A sum of squares for a compass model on a strip of three triangles

Each site has a spin ½ with Pauli matrices X, Y, Z, and a string is a product of these. Enclose the lowest eigenvalue E₀ of
  (a) H = −2X₁X₂ − 2Z₁Z₃ − Y₂Y₃ − 2Z₂Z₄ − X₃X₄ − 2X₃X₅ − 2Z₄Z₅
  (b) H = 4Z₁Z₂ + 2X₁X₃ + 3X₂X₃ + 3Y₂Y₄ + 3Z₃Z₄ + 2Y₃Y₅ + 4X₄X₅

Bounds are rounded outwards (lower ones down, upper ones up). Unless stated otherwise, percentages come from the rounded numbers as printed.

(a) Giving each term its own lowest eigenvalue, E₀ ≥ −12. The aim is to write the energy as a constant plus squares A†A, whose means cannot be negative. In A†A, two strings with real coefficients leave a cross term only if they commute, and a relative factor i reverses that. Take
  A₁ = 4 − 2Z₁Z₃ − Y₂Y₃ − 2Z₂Z₄ − 2X₃X₅ + 2iX₁Y₂Z₄
    A₁†A₁ = 33 − 16Z₁Z₃ − 8Y₂Y₃ − 16Z₂Z₄ − 16X₃X₅ + 8Z₁Z₂Z₃Z₄ + 8Y₁Y₂Z₃Z₄ + 8Z₂X₃Z₄X₅ − 8X₁X₂
  A₂ = Z₂Z₄ − 2X₃X₅ − 2iX₃Z₄Y₅ + X₄X₅
    A₂†A₂ = 10 − 4Z₂X₃Z₄X₅ − 8Z₄Z₅ − 4X₃X₄
  A₃ = Z₁Z₃ − Z₂Z₄ − iY₁X₂Z₃ + iX₁Y₂Z₄
    A₃†A₃ = 4 − 4Z₁Z₂Z₃Z₄ − 4X₁X₂ − 4Y₁Y₂Z₃Z₄
Let W = A₁†A₁ + 2A₂†A₂ + 2A₃†A₃, and compare it with the energy term by term:
operator | coefficient in W | in 8H
X₁X₂ | −8 + 2·(−4) = −16 | −16
Z₁Z₃ | −16 | −16
Y₂Y₃ | −8 | −8
Z₂Z₄ | −16 | −16
X₃X₄ | 2·(−4) = −8 | −8
X₃X₅ | −16 | −16
Z₄Z₅ | 2·(−8) = −16 | −16
Z₁Z₂Z₃Z₄ | 8 + 2·(−4) = 0 | 0
Y₁Y₂Z₃Z₄ | 8 + 2·(−4) = 0 | 0
Z₂X₃Z₄X₅ | 8 + 2·(−4) = 0 | 0
1 | 33 + 2·10 + 2·4 = 61 | 0
So 8H = W − 61. As ⟨W⟩ ≥ 0, E₀ ≥ −61/8 = −7.625.

For an upper bound, take these blocks side by side (unnormalized, with Z = 1 on ↑):
  |↑↓⟩ + 4|↓↑⟩ on sites 1 and 2, with ⟨Z₁⟩ = −15/17, ⟨Y₂⟩ = 0, ⟨Z₂⟩ = 15/17, ⟨X₁X₂⟩ = 8/17
  2|↑↑↓⟩ + |↑↓↑⟩ + 7|↓↑↑⟩ + |↓↓↓⟩ on sites 3, 4 and 5, with ⟨Y₃⟩ = 0, ⟨Z₃⟩ = −9/11, ⟨Z₄⟩ = 51/55, ⟨X₃X₄⟩ = 18/55, ⟨X₃X₅⟩ = 6/11, ⟨Z₄Z₅⟩ = 9/11
A term's mean is the product of its parts' means in the blocks. This gives ⟨H⟩ = −2·(8/17) − 2·(−15/17)·(−9/11) − 2·(15/17)·(51/55) − 18/55 − 2·(6/11) − 2·(9/11) = −6616/935 ≤ −7.0759.

Hence −7.625 ≤ E₀ ≤ −7.0759, a gap of 7.8% of the trial energy's depth below the spectrum's mean (at 0). Numerically (uncertified) E₀ ≈ −7.2704, so the lower bound has 65% of the slack. Of the unrounded lower bound's slack in the ground state, in shares rounded to add up, the squares in turn hold 43%, 48%, 9%.

(b) Term by term, E₀ ≥ −21. Take
  A₁ = 8X₂X₃ − 5iZ₁Y₂X₃ − 2iZ₃Y₄X₅ + 2iY₃X₄Z₅ + 5X₁X₂
    A₁†A₁ = 122 + 80Z₁Z₂ − 32X₂Y₃Y₄X₅ − 32X₂Z₃X₄Z₅ + 80X₁X₃
  A₂ = 5 + 3Z₃Z₄ + 2Y₃Y₅ + 4X₄X₅ − iY₂Z₃X₄ + iX₂Y₃Z₄ + iY₂Z₄X₅ − iX₂Z₃Y₅
    A₂†A₂ = 58 + 30Z₃Z₄ + 20Y₃Y₅ + 40X₄X₅ + 14Y₂Y₄ + 10X₂X₃ + 4Y₂X₃X₄Y₅ + 4Y₂Y₃Z₄Z₅ + 8X₂Y₃Y₄X₅ + 8X₂Z₃X₄Z₅ − 2Z₂Z₃Z₄Z₅
  A₃ = 4 + 8Y₂Y₄ + 5iZ₁X₂Y₄ − 5iZ₂X₃Y₄ − iY₃X₄Z₅ + iX₃Z₄Y₅
    A₃†A₃ = 132 + 64Y₂Y₄ + 80Z₁Z₂ + 80X₂X₃ − 16Y₂Y₃Z₄Z₅ − 16Y₂X₃X₄Y₅ + 10Z₂Z₃Z₄Z₅
Let W = A₁†A₁ + 4A₂†A₂ + A₃†A₃:
operator | in W | in 40H
Z₁Z₂ | 80 + 80 = 160 | 160
X₁X₃ | 80 | 80
X₂X₃ | 4·10 + 80 = 120 | 120
Y₂Y₄ | 4·14 + 64 = 120 | 120
Z₃Z₄ | 4·30 = 120 | 120
Y₃Y₅ | 4·20 = 80 | 80
X₄X₅ | 4·40 = 160 | 160
X₂Y₃Y₄X₅ | −32 + 4·8 = 0 | 0
X₂Z₃X₄Z₅ | −32 + 4·8 = 0 | 0
Y₂X₃X₄Y₅ | 4·4 − 16 = 0 | 0
Y₂Y₃Z₄Z₅ | 4·4 − 16 = 0 | 0
Z₂Z₃Z₄Z₅ | 4·(−2) + 10 = 2 | 0
1 | 122 + 4·58 + 132 = 486 | 0
So 40H = W − 486 − 2Z₂Z₃Z₄Z₅. As ⟨W⟩ ≥ 0 and no string's mean exceeds 1 in size, E₀ ≥ (−486 − 2)/40 = −61/5 = −12.2.

For an upper bound, start from the uniform mixture with X₁X₃ = X₂X₃ = X₄X₅ = −1. With c = cos θ and s = sin θ, U = exp(iθG/2) has U†PU = cP + i·sPG if P anticommutes with G. Apply U in turn for
  G = Y₁Z₂X₃, c₁ = 4/5, s₁ = 3/5
  G = Z₃Y₄X₅, c₂ = 12/13, s₂ = 5/13
  G = Y₂Z₄X₅, c₃ = 24/25, s₃ = −7/25
  G = Y₃X₄Z₅, c₄ = 40/41, s₄ = −9/41
Only products of the fixed strings have nonzero means in the starting state, so ⟨Z₁Z₂⟩ = −s₁c₃ = −72/125, ⟨X₁X₃⟩ = −c₁c₂c₄ = −384/533, ⟨X₂X₃⟩ = −c₁c₂c₃c₄ = −9216/13325, ⟨Y₂Y₄⟩ = c₂s₃c₄ = −672/2665, ⟨Z₃Z₄⟩ = −s₂ = −5/13, ⟨Y₃Y₅⟩ = c₂c₃s₄ = −2592/13325, ⟨X₄X₅⟩ = −c₂c₃c₄ = −2304/2665. This gives ⟨H⟩ = 4·(−72/125) + 2·(−384/533) + 3·(−9216/13325) + 3·(−672/2665) + 3·(−5/13) + 2·(−2592/13325) + 4·(−2304/2665) ≤ −11.5773.

Hence −12.2 ≤ E₀ ≤ −11.5773, a gap of 5.4% of the trial energy's depth below the spectrum's mean (at 0). Numerically E₀ ≈ −11.8938, so the upper bound has 51% of the slack. The squares hold 29%, 12%, 47%, and the leftover terms 12%.